Closed walks for free fermions on a graph of twelve sites and 17 bonds

Each site has one fermion mode, and the number of particles is free. Enclose the lowest eigenvalue E₀ of
  (a) H = (−2c₁†c₂ − 2c₁†c₃ − c₂†c₄ − c₂†c₅ − 2c₃†c₅ − 2c₃†c₆ − 2c₄†c₇ − c₄†c₈ − 2c₅†c₈ − c₅†c₉ − 2c₆†c₉ − 2c₇†c₁₀ − 2c₈†c₁₀ − c₈†c₁₁ − c₉†c₁₁ − 2c₁₀†c₁₂ − 2c₁₁†c₁₂ + h.c.)
  (b) H = (−2c₁†c₂ − c₁†c₃ − c₂†c₄ + c₂†c₅ − 2c₃†c₅ − c₃†c₆ − 2c₄†c₇ + c₄†c₈ − c₅†c₈ + c₅†c₉ − 2c₆†c₉ − c₇†c₁₀ − 2c₈†c₁₀ + c₈†c₁₁ − c₉†c₁₁ − c₁₀†c₁₂ − 2c₁₁†c₁₂ + h.c.)
  (c) H = (−c₁†c₂ + c₁†c₃ + c₂†c₄ − c₂†c₅ + c₃†c₅ + c₃†c₆ − c₄†c₇ − c₄†c₈ − c₅†c₈ − c₅†c₉ − c₆†c₉ + c₇†c₁₀ + c₈†c₁₀ − c₈†c₁₁ + c₉†c₁₁ + c₁₀†c₁₂ − c₁₁†c₁₂ + h.c.)

Bounds, including intermediate ones, are rounded outwards (lower ones down, upper ones up). Percentages come from the rounded numbers as printed.

(a) Let T be the one-particle matrix. Filling its negative levels gives E₀ = (tr T − S)/2, with S = tr |T|. S is bounded through the traces of powers of T, which are sums over closed walks. Here tr T = 0. Applied to each site's unit vector, T, T² and T³ give
  site 1 (and 6, 7, 12, in another order): (0, −2, −2, 0, 0, 0, 0, 0, 0, 0, 0, 0), (8, 0, 0, 2, 6, 4, 0, 0, 0, 0, 0, 0), (0, −24, −36, 0, 0, 0, −4, −14, −14, 0, 0, 0)
  site 2 (and 4, 9, 11): (−2, 0, 0, −1, −1, 0, 0, 0, 0, 0, 0, 0), (0, 6, 6, 0, 0, 0, 2, 3, 1, 0, 0, 0), (−24, 0, 0, −13, −25, −14, 0, 0, 0, −10, −4, 0)
  site 3 (and 10): (−2, 0, 0, 0, −2, −2, 0, 0, 0, 0, 0, 0), (0, 6, 12, 0, 0, 0, 0, 4, 6, 0, 0, 0), (−36, 0, 0, −10, −44, −36, 0, 0, 0, −8, −10, 0)
  site 5 (and 8): (0, −1, −2, 0, 0, 0, 0, −2, −1, 0, 0, 0), (6, 0, 0, 3, 10, 6, 0, 0, 0, 4, 3, 0), (0, −25, −44, 0, 0, 0, −14, −34, −25, 0, 0, −14)
Their squared norms add up to tr T² = 4·8 + 4·6 + 2·12 + 2·10 = 100, tr T⁴ = 4·120 + 4·86 + 2·232 + 2·206 = 1700 and tr T⁶ = 4·2280 + 4·1682 + 2·4792 + 2·4734 = 34900. By Hölder's inequality, √((tr T²)³/tr T⁴) ≤ S ≤ √(n tr T²) for n sites. That is √(100³/1700) ≤ S ≤ √(12·100), or 24.2535 ≤ S ≤ 34.6411.

By the rows' sums of absolute values, every level has a size x between 0 and 6. Sum over the levels a polynomial that is nonnegative there, and whose only odd power is x:
  (2x − 5)²(6 − x)(x + 11) = −4x⁴ + 339x² − 1445x + 1650, so S ≤ (−4·1700 + 339·100 + 1650·12)/1445 = 9380/289 ≤ 32.4568
  (x² − 6x + 7)²(x² + 12x + 43) = x⁶ − 51x⁴ + 1191x² − 3024x + 2107, so S ≤ (34900 − 51·1700 + 1191·100 + 2107·12)/3024 ≤ 30.6165
  x(x − 4)²(6 − x)(7x² + 98x + 400) = −7x⁶ + 524x⁴ − 16192x² + 38400x, so S ≥ (7·34900 − 524·1700 + 16192·100)/38400 = 9727/384 ≥ 25.3307
Finally, E₀ = −S/2.

Hence −15.3083 ≤ E₀ ≤ −12.6653, a gap of 21% of the upper bound's depth below the spectrum's mean (at 0). Numerically (uncertified) E₀ ≈ −14.8315, so the upper bound has 82% of the slack.

(b) Here tr T = 0. Applied to each site's unit vector, T, T² and T³ give
  site 1 (and 6, 7, 12): (0, −2, −1, 0, 0, 0, 0, 0, 0, 0, 0, 0), (5, 0, 0, 2, 0, 1, 0, 0, 0, 0, 0, 0), (0, −12, −6, 0, 0, 0, −4, 2, −2, 0, 0, 0)
  site 2 (and 4, 9, 11): (−2, 0, 0, −1, 1, 0, 0, 0, 0, 0, 0, 0), (0, 6, 0, 0, 0, 0, 2, −2, 1, 0, 0, 0), (−12, 0, 0, −12, 9, −2, 0, 0, 0, 2, −3, 0)
  site 3 (and 10): (−1, 0, 0, 0, −2, −1, 0, 0, 0, 0, 0, 0), (0, 0, 6, 0, 0, 0, 0, 2, 0, 0, 0, 0), (−6, 0, 0, 2, −14, −6, 0, 0, 0, −4, 2, 0)
  site 5 (and 8): (0, 1, −2, 0, 0, 0, 0, −1, 1, 0, 0, 0), (0, 0, 0, −2, 7, 0, 0, 0, 0, 2, −2, 0), (0, 9, −14, 0, 0, 0, 2, −15, 9, 0, 0, 2)
So tr T² = 4·5 + 4·6 + 2·6 + 2·7 = 70, tr T⁴ = 4·30 + 4·45 + 2·40 + 2·61 = 502 and tr T⁶ = 4·204 + 4·386 + 2·292 + 2·591 = 4126. By Hölder's inequality, √(70³/502) ≤ S ≤ √(12·70), or 26.1393 ≤ S ≤ 28.9828.

Now x ≤ 5:
  (2x − 5)²(5 − x)(x + 10) = −4x⁴ + 275x² − 1125x + 1250, so S ≤ (−4·502 + 275·70 + 1250·12)/1125 ≤ 28.6596
  (x² − 5x + 6)²(x² + 10x + 31) = x⁶ − 32x⁴ + 583x² − 1500x + 1116, so S ≤ (4126 − 32·502 + 583·70 + 1116·12)/1500 = 28.176
  x(2x − 5)²(5 − x)(8x² + 80x + 225) = −32x⁶ + 1300x⁴ − 18125x² + 28125x, so S ≥ (32·4126 − 1300·502 + 18125·70)/28125 ≥ 26.6020
Finally, E₀ = −S/2.

Hence −14.088 ≤ E₀ ≤ −13.3010, a gap of 5.9% of the upper bound's depth below the spectrum's mean (at 0). Numerically E₀ ≈ −14.0581, so the upper bound has 96% of the slack.

(c) Here tr T = 0. Applied to each site's unit vector, T, T² and T³ give
  site 1 (and 6, 7, 12): (0, −1, 1, 0, 0, 0, 0, 0, 0, 0, 0, 0), (2, 0, 0, −1, 2, 1, 0, 0, 0, 0, 0, 0), (0, −5, 5, 0, 0, 0, 1, −1, −3, 0, 0, 0)
  site 2 (and 4, 9, 11): (−1, 0, 0, 1, −1, 0, 0, 0, 0, 0, 0, 0), (0, 3, −2, 0, 0, 0, −1, 0, 1, 0, 0, 0), (−5, 0, 0, 4, −6, −3, 0, 0, 0, −1, 1, 0)
  site 3 (and 10): (1, 0, 0, 0, 1, 1, 0, 0, 0, 0, 0, 0), (0, −2, 3, 0, 0, 0, 0, −1, −2, 0, 0, 0), (5, 0, 0, −1, 8, 5, 0, 0, 0, −1, −1, 0)
  site 5 (and 8): (0, −1, 1, 0, 0, 0, 0, −1, −1, 0, 0, 0), (2, 0, 0, 0, 4, 2, 0, 0, 0, −1, 0, 0), (0, −6, 8, 0, 0, 0, −1, −5, −6, 0, 0, −1)
So tr T² = 4·2 + 4·3 + 2·3 + 2·4 = 34, tr T⁴ = 4·10 + 4·15 + 2·18 + 2·25 = 186 and tr T⁶ = 4·61 + 4·88 + 2·117 + 2·163 = 1156. By Hölder's inequality, √(34³/186) ≤ S ≤ √(12·34), or 14.5365 ≤ S ≤ 20.1991.

Now x ≤ 4:
  (2x − 3)²(4 − x)(x + 7) = −4x⁴ + 139x² − 363x + 252, so S ≤ (−4·186 + 139·34 + 252·12)/363 = 7006/363 ≤ 19.3003
  (2x² − 7x + 5)²(4x² + 28x + 59) = 16x⁶ − 272x⁴ + 2211x² − 3430x + 1475, so S ≤ (16·1156 − 272·186 + 2211·34 + 1475·12)/3430 ≤ 17.7196
  x(2x − 5)²(4 − x)(36x² + 324x + 845) = −144x⁶ + 4504x⁴ − 56325x² + 84500x, so S ≥ (144·1156 − 4504·186 + 56325·34)/84500 ≥ 14.7191
Finally, E₀ = −S/2.

Hence −8.8598 ≤ E₀ ≤ −7.3595, a gap of 20% of the upper bound's depth below the spectrum's mean (at 0). Numerically E₀ ≈ −8.7057, so the upper bound has 90% of the slack.